Where Temple's bound loses for ¹A₁, ³A₁ and ³E in LiH₅⁶⁺ (regular octahedron, R = 1.5 bohr)

Two electrons move in the continuum around fixed nuclei: Li and H(1) are the poles of a regular octahedron with every edge R, and H(2), H(3), H(4) and H(5) go round its equator, where R = 1.5. In atomic units Ĥ = h₁ + h₂ + 1/r₁₂, with h = −∇²/2 − 3/r_Li − 1/r_H(1) − 1/r_H(2) − 1/r_H(3) − 1/r_H(4) − 1/r_H(5). Energies omit the nuclear repulsion, 8·1/1.5 + 4·3/1.5 + 2·1/2.1213 + 3/2.1213 ≈ 15.690. The point group is C4v, with Li at (0, 0, 0.80), H(1) at (0, 0, −1.33) and H(2) at (1.06, 0, −0.27) and the others placed by symmetry. In each of the sectors ¹A₁ (totally symmetric), ³A₁ and ³E (transforming like x), the levels are E₀ ≤ E₁ ≤ …, with each multiplet counted once. How is a trial function's residual spread over kinetic energy, and what does weighting it gain?

Bounds are rounded outwards (lower ones and ρ down, upper ones up), and gaps and percentages come from the printed numbers. Gaps, w and w·m are rounded up, and shares of ‖r‖² down.

Certified lower bounds on the levels of h include −7.710 (1a₁), −5.265 (2a₁), −4.464 (1e), −3.583 (3a₁), −3.369 (4a₁), −3.091 (2e) and −2.372 (3e). Their sums bound the levels of Ĥ, as the repulsion is positive. Bazley's projection, 1/r₁₂ ≥ (Q r₁₂ Q)⁻¹ with Q spanned by the pairs of 35 orbitals, restores part of it:

sector | some low configurations without repulsion | Bazley's E₀ ≥ | Bazley's E₁ ≥
¹A₁ | (1a₁)² −15.420, 1a₁ 2a₁ −12.975, 1a₁ 3a₁ −11.293 | −13.904 | −12.105
³A₁ | 1a₁ 2a₁ −12.975, 1a₁ 3a₁ −11.293, 1a₁ 4a₁ −11.079 | −12.285 | −10.718
³E | 1a₁ 1e −12.174, 1a₁ 2e −10.801, 1a₁ 3e −10.082 | −11.479 | −10.165

For a normalized ψ of K symmetrized correlated Gaussians, λ = ⟨Ĥ⟩ is an upper bound and r = (Ĥ − λ)ψ is the residual. If λ < ρ ≤ E₁, then (Ĥ − E₀)(Ĥ − ρ) ≥ 0, which gives Temple's E₀ ≥ λ − ‖r‖²/(ρ − λ). Even with half its kinetic energy, h is certified to stay above −14. So with T the electrons' kinetic energy and any s > 0, Ĥ + c ≥ (T + s)/2 for c = 28 + s/2. Dividing the product by Ĥ + c discounts the residual's short wavelengths, and gives the weighted bound E₀ ≥ λ − μ(ρ + c)/(ρ − λ) for a certified μ ≥ 2⟨r|(T + s)⁻¹|r⟩. Both norms are rounded up far enough to cover the rounding of λ.

Both norms come from m(t) = ⟨r|exp(−tT)|r⟩, in which kinetic energies above about 1/t are damped: ‖r‖² = m(0), and μ must be at least 2∫exp(−st)m(t)dt over t > 0. That integrand is convex, so trapezoids overestimate it, and any μ ≥ Σ w·m will do. The weight w is exp(−st) times the lengths of the intervals beside t, with 2/s for the unbounded one. Each sector's first table has m for several bases, and that sum for the largest, all rounded up. Its second compares some smaller bases' gaps with their error, estimated by the height δ of their λ above the best one.

¹A₁ has ρ = −12.105, s = 5 and c = 30.5:

t | m, K = 4 | m, K = 16 | m, K = 64 | w | w·m
0 | 22.6 | 6.62 | 1.18 | 5.00×10⁻⁶ | 5.90×10⁻⁶
5×10⁻⁶ | not computed | not computed | 0.135 | 2.00×10⁻⁵ | 2.70×10⁻⁶
2×10⁻⁵ | not computed | not computed | 0.0558 | 9.50×10⁻⁵ | 5.31×10⁻⁶
0.0001 | not computed | 1.31 | 0.0214 | 0.000480 | 1.03×10⁻⁵
0.0005 | 8.59 | 0.485 | 0.00646 | 0.00190 | 1.23×10⁻⁵
0.002 | 3.30 | 0.195 | 0.00199 | 0.00941 | 1.88×10⁻⁵
0.01 | 0.885 | 0.0479 | 0.000504 | 0.0457 | 2.31×10⁻⁵
0.05 | 0.184 | 0.00957 | 0.000103 | 0.148 | 1.53×10⁻⁵
0.2 | 0.0352 | 0.00180 | 1.37×10⁻⁵ | 0.203 | 2.79×10⁻⁶

The sum is at most 9.65×10⁻⁵. With μ = 9.66×10⁻⁵ and λ = −13.77361 the gap is 9.66×10⁻⁵·18.395/1.66861 ≤ 0.00107, against Temple's 1.18/1.66861 ≤ 0.708. So E₀ ∈ [−13.77468, −13.77361].

K | λ | δ | ‖r‖² | μ | Temple gap/δ | weighted gap/δ
1 | −12.969 | 0.805 | 36.8 | 1.32 | 53 | 35
2 | −13.545 | 0.229 | 33.9 | 0.426 | 103 | 24
4 | −13.707 | 0.0666 | 22.6 | 0.134 | 212 | 23
8 | −13.756 | 0.0176 | 13.6 | 0.0363 | 468 | 23
16 | −13.7702 | 0.00341 | 6.62 | 0.00802 | 1166 | 26

³A₁ has ρ = −10.718, s = 5 and c = 30.5:

t | m, K = 4 | m, K = 16 | m, K = 64 | w | w·m
0 | 17.7 | 5.90 | 1.26 | 2.00×10⁻⁵ | 2.52×10⁻⁵
2×10⁻⁵ | not computed | not computed | 0.0989 | 0.000100 | 9.89×10⁻⁶
0.0001 | not computed | 1.45 | 0.0395 | 0.000480 | 1.90×10⁻⁵
0.0005 | 7.23 | 0.551 | 0.0127 | 0.00190 | 2.42×10⁻⁵
0.002 | 2.70 | 0.275 | 0.00420 | 0.00941 | 3.96×10⁻⁵
0.01 | 0.611 | 0.0712 | 0.00105 | 0.0457 | 4.80×10⁻⁵
0.05 | 0.171 | 0.0140 | 0.000221 | 0.148 | 3.28×10⁻⁵
0.2 | 0.0312 | 0.00164 | 3.05×10⁻⁵ | 0.203 | 6.20×10⁻⁶

The sum is at most 0.000205. With μ = 0.000205 and λ = −12.27019 the gap is 0.000205·19.782/1.55219 ≤ 0.00262, against Temple's 1.26/1.55219 ≤ 0.812. So E₀ ∈ [−12.27281, −12.27019].

K | λ | δ | ‖r‖² | μ | Temple gap/δ | weighted gap/δ
1 | −11.526 | 0.744 | 26.5 | 1.14 | 44 | 38
2 | −12.074 | 0.196 | 25.3 | 0.359 | 95 | 27
4 | −12.202 | 0.0682 | 17.7 | 0.109 | 175 | 21
8 | −12.247 | 0.0232 | 7.38 | 0.0372 | 208 | 21

³E has ρ = −10.165, s = 10 and c = 33:

t | m, K = 8 | m, K = 32 | m, K = 128 | w | w·m
0 | 8.82 | 2.78 | 0.431 | 5.00×10⁻⁶ | 2.16×10⁻⁶
5×10⁻⁶ | not computed | not computed | 0.0320 | 2.00×10⁻⁵ | 6.40×10⁻⁷
2×10⁻⁵ | not computed | not computed | 0.0145 | 9.50×10⁻⁵ | 1.38×10⁻⁶
0.0001 | not computed | 0.275 | 0.00533 | 0.000480 | 2.56×10⁻⁶
0.0005 | 1.52 | 0.119 | 0.00214 | 0.00190 | 4.07×10⁻⁶
0.002 | 0.611 | 0.0441 | 0.000910 | 0.00932 | 8.49×10⁻⁶
0.01 | 0.260 | 0.0132 | 0.000312 | 0.0435 | 1.36×10⁻⁵
0.05 | 0.0604 | 0.00297 | 6.79×10⁻⁵ | 0.116 | 7.88×10⁻⁶
0.2 | 0.0105 | 0.000410 | 7.13×10⁻⁶ | 0.0474 | 3.38×10⁻⁷

The sum is at most 4.12×10⁻⁵. With μ = 4.12×10⁻⁵ and λ = −11.453467 the gap is 4.12×10⁻⁵·22.835/1.288467 ≤ 0.000731, against Temple's 0.431/1.288467 ≤ 0.335. So E₀ ∈ [−11.454198, −11.453467].

K | λ | δ | ‖r‖² | μ | Temple gap/δ | weighted gap/δ
1 | −10.698 | 0.755 | 22.2 | 0.895 | 55 | 51
2 | −11.247 | 0.206 | 22.8 | 0.323 | 102 | 33
4 | −11.388 | 0.0655 | 16.4 | 0.0951 | 205 | 27
8 | −11.434 | 0.0195 | 8.82 | 0.0319 | 356 | 29

At most 2.72 m(t) of ‖r‖² can lie at kinetic energies T < 1/t, so the rest lies higher. That share is shown for the largest basis, using a lower bound on its ‖r‖². The table also gives the factors by which the error and the two norms fall as K grows, and the enclosure's width relative to the ionization energy (the ion's ground energy, from a separate trial function, less this level's upper bound: −7.705 + 13.773 = 6.068 for ¹A₁, −7.705 + 12.270 = 4.565 for ³A₁, −7.705 + 11.453 = 3.748 for ³E).

sector | share of ‖r‖² | K | δ falls by | μ by | ‖r‖² by | width | seconds for the largest basis
¹A₁ | 1 − 2.72·0.0558/1.17 ≥ 87% at T > 50000 | 4 → 16 | 20 | 17 | 3.4 | 0.018% | 37
³A₁ | 1 − 2.72·0.0989/1.25 ≥ 78% at T > 50000 | 2 → 8 | 8.4 | 9.7 | 3.4 | 0.057% | 37
³E | 1 − 2.72·0.0320/0.430 ≥ 79% at T > 200000 | 2 → 8 | 11 | 10 | 2.6 | 0.020% | 82